Where the heavier nuclei go in LiH₄⁶⁺ as a piece of the face-centred cubic lattice

Sites 1–5 are fixed at (0,1,2), (1,0,0), (1,1,1), (2,1,2) and (3,2,2), in units of 0.9/√2. Arrangement I has Li on 1; II has Li on 2; III has Li on 3; IV has Li on 4; V has Li on 5. The other sites hold protons. An electron in ℝ³ has H = −½Δ − Σ Zᵢ/rᵢ in atomic units, Zᵢ being the 5 charges and rᵢ its distances to them. How do I, II, III, IV and V rank by the ground energy E, and by E + U with the nuclear repulsion U?

Bounds are rounded outwards (lower ones down, upper ones up). Differences and the percentage come from the printed bounds.

First, each one's point group, its repulsion, and the upper bound from an atomic orbital exp(−Zᵢrᵢ) on the best site:
I (C₁): U = 6/0.9 + 3/√1.62 + 5/√2.43 + 3/√4.05 + 1/√4.86 is in [14.17551, 14.17552]. Site 1 feels the potential 1/0.9 + 1/1.27 + 1/1.56 + 1/2.01 ≈ 3.04, and gives E ≤ −7.51.
II (C₁): U = 6/0.9 + 1/√1.62 + 7/√2.43 + 1/√4.05 + 3/√4.86 is in [13.80057, 13.80058]. Site 2 feels the potential 1/0.9 + 2/1.56 + 1/2.20 ≈ 2.85, and gives E ≤ −7.32.
III (C₁): U = 10/0.9 + 1/√1.62 + 5/√2.43 + 1/√4.05 + 1/√4.86 is in [16.05480, 16.05481]. Site 3 feels the potential 3/0.9 + 1/1.56 ≈ 3.97, and gives E ≤ −8.41.
IV (C₁): U = 8/0.9 + 3/√1.62 + 5/√2.43 + 1/√4.05 + 1/√4.86 is in [15.40392, 15.40393]. Site 4 feels the potential 2/0.9 + 1/1.27 + 1/1.56 ≈ 3.65, and gives E ≤ −8.11.
V (C₁): U = 6/0.9 + 1/√1.62 + 5/√2.43 + 3/√4.05 + 3/√4.86 is in [13.51138, 13.51139]. Site 5 feels the potential 1/0.9 + 1/1.56 + 1/2.01 + 1/2.20 ≈ 2.70, and gives E ≤ −7.18.

By Lieb's monotonicity theorem, E can't fall if none of the 10 distances shrinks. No matching of equal nuclei does that for any two of I, II, III, IV and V.

Write E = −k²/2. Relative to −½Δ + k²/2, each k/rᵢ has the eigenvalue 1/n on the nth shell of Sturmians (hydrogen orbitals with exponent k) about its site. Raising these to 1/(N+1) past shell N can only strengthen the attraction, and dropping them only weaken it, so finite matrices enclose E (Birman–Schwinger). The table has these enclosures, and how many of the 10 pairs they order.
N | I | II | III | IV | V | by E | by E+U | time
2 | [−9.55, −5.71] | [−9.53, −5.54] | [−9.77, −6.43] | [−9.66, −6.13] | [−9.52, −5.43] | 0 | 0 | 70 ms
4 | [−8.07, −7.05] | [−7.95, −6.79] | [−8.72, −8.02] | [−8.47, −7.71] | [−7.86, −6.55] | 2 | 3 | 0.1 s
6 | [−7.82, −7.45] | [−7.65, −7.22] | [−8.57, −8.33] | [−8.30, −8.03] | [−7.51, −7.02] | 7 | 7 | 0.5 s
9 | [−7.73, −7.58] | [−7.54, −7.38] | [−8.509, −8.427] | [−8.231, −8.138] | [−7.39, −7.20] | 9 | 9 | 5.3 s

N = 9 leaves open II/V in E, and II/V in E + U. The ground state is invariant under its point group, and the same shells give a floor ρ under the second invariant level. So an invariant Gaussian trial function with variance σ² has Temple's E ≥ ⟨H⟩ − σ²/(ρ − ⟨H⟩).
II: 565 functions (10 s) give E ≤ ⟨H⟩ ≤ −7.477809 and σ² ≤ 0.000415; with ρ = −5.19, E(II) ≥ −7.477809 − 0.000415/2.287809 ≥ −7.47800.
V: 565 functions (10 s) give E ≤ ⟨H⟩ ≤ −7.316877 and σ² ≤ 0.000416; with ρ = −5.2, E(V) ≥ −7.316877 − 0.000416/2.116877 ≥ −7.31708.

With the best bounds above, the differences in E are IV − III in [0.19, 0.38], I − IV in [0.40, 0.66], II − I in [0.10, 0.26] and V − II in [0.16072, 0.16113]. So III < IV < I < II < V. The widest enclosure is 14% of the least difference between III and V, 1.10992. The differences in E + U are II − V in [0.12805, 0.12848], I − II in [0.12, 0.28], IV − I in [0.57, 0.83] and III − IV in [0.27, 0.46]. So V < II < I < IV < III.